Building the Kantorovich potential of seven electrons on 13 sites of a simple cubic lattice

A finite lattice model has seven electrons, at most one per site. The sites are A (0,0,0), B (1,0,0), C (0,1,0), D (1,1,0), E (2,1,0), F (0,0,1), G (1,0,1), H (2,0,1), J (0,1,1), K (1,1,1), L (2,1,1), M (0,2,1), P (1,2,1). The Coulomb pair energy 120/r is rounded to w = 120, 85, 69, 60, 54, 49, 42 at squared distances r² = 1, 2, 3, 4, 5, 6, 8. The mean occupations are ρ = A 0.5, B 0.4, C 0.5, D 0.4, E 0.3, F 0.7, G 0.5, H 0.4, J 0.7, K 0.6, L 0.5, M 0.8, P 0.7. A plan is a mixture of configurations (lists of occupied sites) with these means, and V is the least mean repulsion of any plan. No quantum state with these occupations has less.

The pair energies are
    B   C   D   E   F   G   H   J   K   L   M   P
A 120 120  85  54 120  85  54  85  69  49  54  49
B      85 120  85  85 120  85  69  85  69  49  54
C         120  60  85  69  49 120  85  54  85  69
D             120  69  85  69  85 120  85  69  85
E                  49  69  85  54  85 120  49  69
F                     120  60 120  85  54  60  54
G                         120  85 120  85  54  60
H                              54  85 120  42  54
J                                 120  60 120  85
K                                     120  85 120
L                                          54  85
M                                             120

Given any potential u on the sites, call a configuration's repulsion minus its sum of u its net energy. If c is the lowest of the 1716 net energies, averaging gives V ≥ c + Σ u_i ρ_i. Start from the Fermi–Amaldi potential, 6/7 of Σ_{j≠i} w_ij ρ_j, rounded: u = A 436, B 463, C 473, D 509, E 410, F 438, G 489, H 395, J 502, K 543, L 424, M 397, P 424. The lowest is BCEFHKM, with c = 1523 − 463 − 473 − 410 − 438 − 395 − 543 − 397 = −1596, so V ≥ −1596 + 3179 = 1583.

If every lowest configuration has at most k electrons in a set S, but ρ(S) > k, raising u on S by δ gains δ(ρ(S) − k), until a fuller configuration ties. Each step scans many sets for an S with a large gain. It lists the configurations that are lowest, then one that ties with them soonest and its present net energy.
1. S = FGJKMP has ρ = 4 but gets 3 from BCEFHKM. CEFGKMP has 5 there, at 1652 − 473 − 410 − 438 − 489 − 543 − 397 − 424 = −1522, so δ = 74/2 = 37. Now u = (436, 463, 473, 509, 410, 475, 526, 395, 539, 580, 424, 434, 461), c = −1707, V ≥ 1620.
2. S = FJKL has ρ = 2.5 but gets 2 from BCEFHKM, CEFGKMP. AEFHJKP has 3 there, at 1610 − 436 − 410 − 475 − 395 − 539 − 580 − 461 = −1686, so δ = 21. Now u = (436, 463, 473, 509, 410, 496, 526, 395, 560, 601, 445, 434, 461), c = −1749, V ≥ 1630.5.
3. S = CDFJKLM has ρ = 4.2 but gets at most 4 from AEFHJKP, BCEFHKM, CEFGKMP, CEFHJKP. CEFGKLM has 5 there, at 1647 − 473 − 410 − 496 − 526 − 601 − 445 − 434 = −1738, so δ = 11. Now u = (436, 463, 484, 520, 410, 507, 526, 395, 571, 612, 456, 445, 461), c = −1793, V ≥ 1632.7.
4. S = ABCFGHJMP has ρ = 5.2 but gets at most 5 from BCEFHKM, CEFGKLM, CEFGKMP, CEFHJKP. BCFHKMP has 6 there, at 1581 − 463 − 484 − 507 − 395 − 612 − 445 − 461 = −1786, so δ = 7. Now u = (443, 470, 491, 520, 410, 514, 533, 402, 578, 612, 456, 452, 468), c = −1828, V ≥ 1634.1.
5. S = AF has ρ = 1.2 but gets 1 from BCEFHKM, BCFHKMP, CEFGKMP, CEFHJKP. ADFGJLP has 2 there, at 1690 − 443 − 520 − 514 − 533 − 578 − 456 − 468 = −1822, so δ = 6. Now u = (449, 470, 491, 520, 410, 520, 533, 402, 578, 612, 456, 452, 468), c = −1834, V ≥ 1635.3.
6. S = ABCGJKLM has ρ = 4.5 but gets at most 4 from ADFGJLP, AEFHJKM, BCEFHKM, BCFHKMP, CEFGKMP, CEFHJKP. ADGJLMP has 5 there, at 1624 − 449 − 520 − 533 − 578 − 456 − 452 − 468 = −1832, so δ = 2. Now u = (451, 472, 493, 520, 410, 520, 535, 402, 580, 614, 458, 454, 468), c = −1842, V ≥ 1636.3.
7. S = CGHJ has ρ = 2.1 but gets 2 from ADFGJLP, ADGJLMP, AEFHJKM, BCEFHKM, BCFHKMP, BCFJKLM, BCFJKLP, CEFGKMP. BCFHJKP has 3 there, at 1708 − 472 − 493 − 520 − 402 − 580 − 614 − 468 = −1841, so δ = 1. Now u = (451, 472, 494, 520, 410, 520, 536, 403, 581, 614, 458, 454, 468), c = −1844, V ≥ 1636.4.

The lowest configurations can now be mixed into ρ, and such a plan attains the bound:
probability | configuration | repulsion | sum of u
0.3 | ADGJLMP | 1624 | 3468
0.1 | ADFGJLP | 1690 | 3534
0.1 | AEFHJKM | 1589 | 3433
0.1 | BCEFHKM | 1523 | 3367
0.1 | BCFHJKP | 1708 | 3552
0.1 | BCFHKMP | 1581 | 3425
0.1 | BCFJKLM | 1749 | 3593
0.1 | CEFGKMP | 1652 | 3496
Hence V = 0.3·1624 + 0.1·1690 + 0.1·1589 + 0.1·1523 + 0.1·1708 + 0.1·1581 + 0.1·1749 + 0.1·1652 = 1636.4, which is 218.18 below the mean field, Σ_{i<j} w_ij ρ_i ρ_j = 1854.58. Relative to that 218.18, the gap was 24% initially, 2.7% after step 2, 1.1% after step 4 and 0.046% after step 6.

Other starting points would have given:
trial potential | u, rounded | lowest | V ≥ | gap
zero | 0, 0, 0, 0, 0, 0, 0, 0, 0, 0, 0, 0, 0 | BCEFHMP | 1433 | 93%
the Hartree potential Σ_{j≠i} w_ij ρ_j | 509, 540, 552, 594, 478, 511, 571, 461, 586, 634, 494, 463, 495 | BCEFHKM | 1593.6 | 20%
the potential of ρ less the one unit of charge nearest the site (its own first) | 449, 468, 492, 522, 394, 475, 511, 389, 550, 586, 434, 439, 459 | ADGJLMP | 1614.4 | 10%